Do the charges −1, −0.95 and 1.05 bind at masses 1, 1/2 and 1/2?

In the 3D continuum (ħ = 1), three particles with masses 1, 1/2 and 1/2 and charges −1, −0.95 and 1.05 have
H = p₁²/2 + p₂² + p₃² + 0.95/r₁₂ − 1.05/r₁₃ − 0.9975/r₂₃.
E is the bottom of the spectrum at zero total momentum, with no exchange symmetry imposed.

Final and intermediate bounds are rounded outwards (lower ones down, upper ones up), with their coefficients rounded in the safe direction. Percentages come from the printed numbers.

1. The threshold. The atom 13 has reduced mass 1/3 and energy −0.18375 and the atom 23 has reduced mass 1/4 and energy −0.12437578125, so binding means E < −0.18375. Far away, particle 2 feels −0.0475/r, which guarantees some binding but not how much.

2. One exponential. Any state's mean energy bounds E from above. Put r₁₂ = x + y, r₁₃ = x + z, r₂₃ = y + z, with volume r₁₂r₁₃r₂₃ dx dy dz. For the weight exp(−αx − βy − γz), let Π = αβγ. In units of 1/Π³, the overlap (the integral of 1) is 2(α + β + γ)(αβ + αγ + βγ) − 4Π, and the integral of 1/r₁₂ is 2α²β² + (α + β + γ)Π. By parts, ψ = e^(−F) has ⟨p²⟩ = ⟨∇²F⟩/2. Between two exponentials with exponents a, b and a′, b′ at a particle, its p² gives (a + b)(a′ + b′) − (ab′ + a′b)(1 − cos θ), with θ the angle there, and the integral of 1 − cos θ₁ is 4α²(β + γ). Take ψ = exp(−13r₁₃/2 − r₂₃/2).
ψ² has (α, β, γ) = (13, 1, 14), Π = 182 and overlap 2·28·209 − 4·182 = 10976. 1/r₁₂ gives 2·13² + 5096 = 5434, 1/r₁₃ gives 2·182² + 5096 = 71344 and 1/r₂₃ gives 2·14² + 5096 = 5488.
Then p₁² gives (13/2)·71344 = 463736, p₂² gives (1/2)·5488 = 2744 and p₃² gives (13/2)·71344 + (1/2)·5488 = 466480. The kinetic energy is (1/2)·463736 + 2744 + 466480 = 701092 and the net attraction is −0.95·5434 + 1.05·71344 + 0.9975·5488 = 75223.18.
Multiplying the exponents by λ gives ⟨H⟩ ≤ 63.875λ² − 6.85342λ. At λ ≈ 0.05365, E ≤ −6.85342²/(4·63.875) ≤ −0.18383. That is 0.044% below −0.18375.

3. Two exponentials. Take ψ = φ + 0.8χ, with φ = exp(−12r₁₃ − r₂₃) and χ = exp(r₁₂ − 7r₁₃ − 9r₂₃).
φ² has (α, β, γ) = (24, 2, 26), Π = 1248 and overlap 2·52·724 − 4·1248 = 70304. 1/r₁₂ gives 2·48² + 64896 = 69504, 1/r₁₃ gives 2·624² + 64896 = 843648 and 1/r₂₃ gives 2·52² + 64896 = 70304.
Then p₁² gives 12·843648 = 10123776, p₂² gives 70304 and p₃² gives 12·843648 + 70304 = 10194080. The kinetic energy is (1/2)·10123776 + 70304 + 10194080 = 15326272 and the net attraction is −0.95·69504 + 1.05·843648 + 0.9975·70304 = 889929.84.
φχ has (α, β, γ) = (18, 9, 29), Π = 4698 and overlap 2·56·945 − 4·4698 = 87048. 1/r₁₂ gives 2·162² + 263088 = 315576, 1/r₁₃ gives 2·522² + 263088 = 808056 and 1/r₂₃ gives 2·261² + 263088 = 399330. The three 1 − cos θ give 49248, 15228 and 90828.
Then p₁² gives 72·87048 + 12·49248 = 6858432, p₂² gives 8·87048 + 15228 = 711612 and p₃² gives 208·87048 − 115·90828 = 7660764. The kinetic energy is (1/2)·6858432 + 711612 + 7660764 = 11801592 and the net attraction is −0.95·315576 + 1.05·808056 + 0.9975·399330 = 946993.275.
χ² has (α, β, γ) = (12, 16, 32), Π = 6144 and overlap 2·60·1088 − 4·6144 = 105984. 1/r₁₂ gives 2·192² + 368640 = 442368, 1/r₁₃ gives 2·384² + 368640 = 663552 and 1/r₂₃ gives 2·512² + 368640 = 892928.
Then p₁² gives −442368 + 7·663552 = 4202496, p₂² gives −442368 + 9·892928 = 7593984 and p₃² gives 7·663552 + 9·892928 = 12681216. The kinetic energy is (1/2)·4202496 + 7593984 + 12681216 = 22376448 and the net attraction is −0.95·442368 + 1.05·663552 + 0.9975·892928 = 1167175.68.
Relative to φ², the other two have the weights 1.6·(208/783)³ ≈ 0.02999333 and 0.64·(13/64)³ ≈ 0.005363770. The sums are about 73483.3 for the norm, 15800300 for the kinetic energy and 924594 for the attraction.
Multiplying the exponents by λ gives ⟨H⟩ ≤ 215.019λ² − 12.5823λ. At λ ≈ 0.02926, E ≤ −12.5823²/(4·215.019) ≤ −0.18407.

Result: E ≤ −0.18407. The system is bound by at least 0.18407 − 0.18375 = 0.00032, or about 0.17% of the atom's binding energy. A large basis gives −0.18481 (uncertified), so the proof finds about 30% of the binding.
Step 3's state has ⟨1/r₁₂⟩ ≤ 0.0324, ⟨1/r₁₃⟩ ≈ 0.347 and ⟨1/r₂₃⟩ ≈ 0.0347. So it stays below −0.18375 while the coefficient of 1/r₁₂ is under 0.95 + 0.00032/0.0324 ≥ 0.9598.

Second case. Three particles with masses 1, 1/2 and 1/2 and charges −1, −1.2 and 1.05 have
H = p₁²/2 + p₂² + p₃² + 1.2/r₁₂ − 1.05/r₁₃ − 1.26/r₂₃.

1. The threshold. The atom 13 has reduced mass 1/3 and energy −0.18375 and the atom 23 has reduced mass 1/4 and energy −0.19845, so binding means E < −0.19845. Far away, particle 1 feels 0.15/r, so any binding has to come from short distances.

2. One exponential. Take ψ = exp(−r₁₃/2 − 13r₂₃/2).
ψ² has (α, β, γ) = (1, 13, 14), Π = 182 and overlap 2·28·209 − 4·182 = 10976. 1/r₁₂ gives 2·13² + 5096 = 5434, 1/r₁₃ gives 2·14² + 5096 = 5488 and 1/r₂₃ gives 2·182² + 5096 = 71344.
Then p₁² gives (1/2)·5488 = 2744, p₂² gives (13/2)·71344 = 463736 and p₃² gives (1/2)·5488 + (13/2)·71344 = 466480. The kinetic energy is (1/2)·2744 + 463736 + 466480 = 931588 and the net attraction is −1.2·5434 + 1.05·5488 + 1.26·71344 = 89135.04.
Multiplying the exponents by λ gives ⟨H⟩ ≤ 84.875λ² − 8.12090λ. At λ ≈ 0.04784, E ≤ −8.12090²/(4·84.875) ≤ −0.19425. That is 2.1% above −0.19845.

3. Two exponentials. Take ψ = φ + 0.8χ, with φ = exp(−r₁₃ − 14r₂₃) and χ = exp(−r₁₂ − 13r₁₃ − 3r₂₃).
φ² has (α, β, γ) = (2, 28, 30), Π = 1680 and overlap 2·60·956 − 4·1680 = 108000. 1/r₁₂ gives 2·56² + 100800 = 107072, 1/r₁₃ gives 2·60² + 100800 = 108000 and 1/r₂₃ gives 2·840² + 100800 = 1512000.
Then p₁² gives 108000, p₂² gives 14·1512000 = 21168000 and p₃² gives 108000 + 14·1512000 = 21276000. The kinetic energy is (1/2)·108000 + 21168000 + 21276000 = 42498000 and the net attraction is −1.2·107072 + 1.05·108000 + 1.26·1512000 = 1890033.6.
φχ has (α, β, γ) = (15, 18, 31), Π = 8370 and overlap 2·64·1293 − 4·8370 = 132024. 1/r₁₂ gives 2·270² + 535680 = 681480, 1/r₁₃ gives 2·465² + 535680 = 968130 and 1/r₂₃ gives 2·558² + 535680 = 1158408. The three 1 − cos θ give 44100, 59616 and 126852.
Then p₁² gives 14·132024 − 44100 = 1804236, p₂² gives 56·132024 − 14·59616 = 6558720 and p₃² gives 240·132024 − 185·126852 = 8218140. The kinetic energy is (1/2)·1804236 + 6558720 + 8218140 = 15678978 and the net attraction is −1.2·681480 + 1.05·968130 + 1.26·1158408 = 1658354.58.
χ² has (α, β, γ) = (28, 8, 32), Π = 7168 and overlap 2·68·1376 − 4·7168 = 158464. 1/r₁₂ gives 2·224² + 487424 = 587776, 1/r₁₃ gives 2·896² + 487424 = 2093056 and 1/r₂₃ gives 2·256² + 487424 = 618496.
Then p₁² gives 587776 + 13·2093056 = 27797504, p₂² gives 587776 + 3·618496 = 2443264 and p₃² gives 13·2093056 + 3·618496 = 29065216. The kinetic energy is (1/2)·27797504 + 2443264 + 29065216 = 45407232 and the net attraction is −1.2·587776 + 1.05·2093056 + 1.26·618496 = 2271682.56.
Relative to φ², the other two have the weights 1.6·(56/279)³ ≈ 0.01293813 and 0.64·(15/64)³ ≈ 0.008239746. The sums are about 111014 for the norm, 43075000 for the kinetic energy and 1930210 for the attraction.
Multiplying the exponents by λ gives ⟨H⟩ ≤ 388.015λ² − 17.3870λ. At λ ≈ 0.02241, E ≤ −17.3870²/(4·388.015) ≤ −0.19477.

Result: E ≤ −0.19845, the threshold itself. The trial states reach only −0.19477, so they fail to prove binding. Their failure doesn't prove its absence.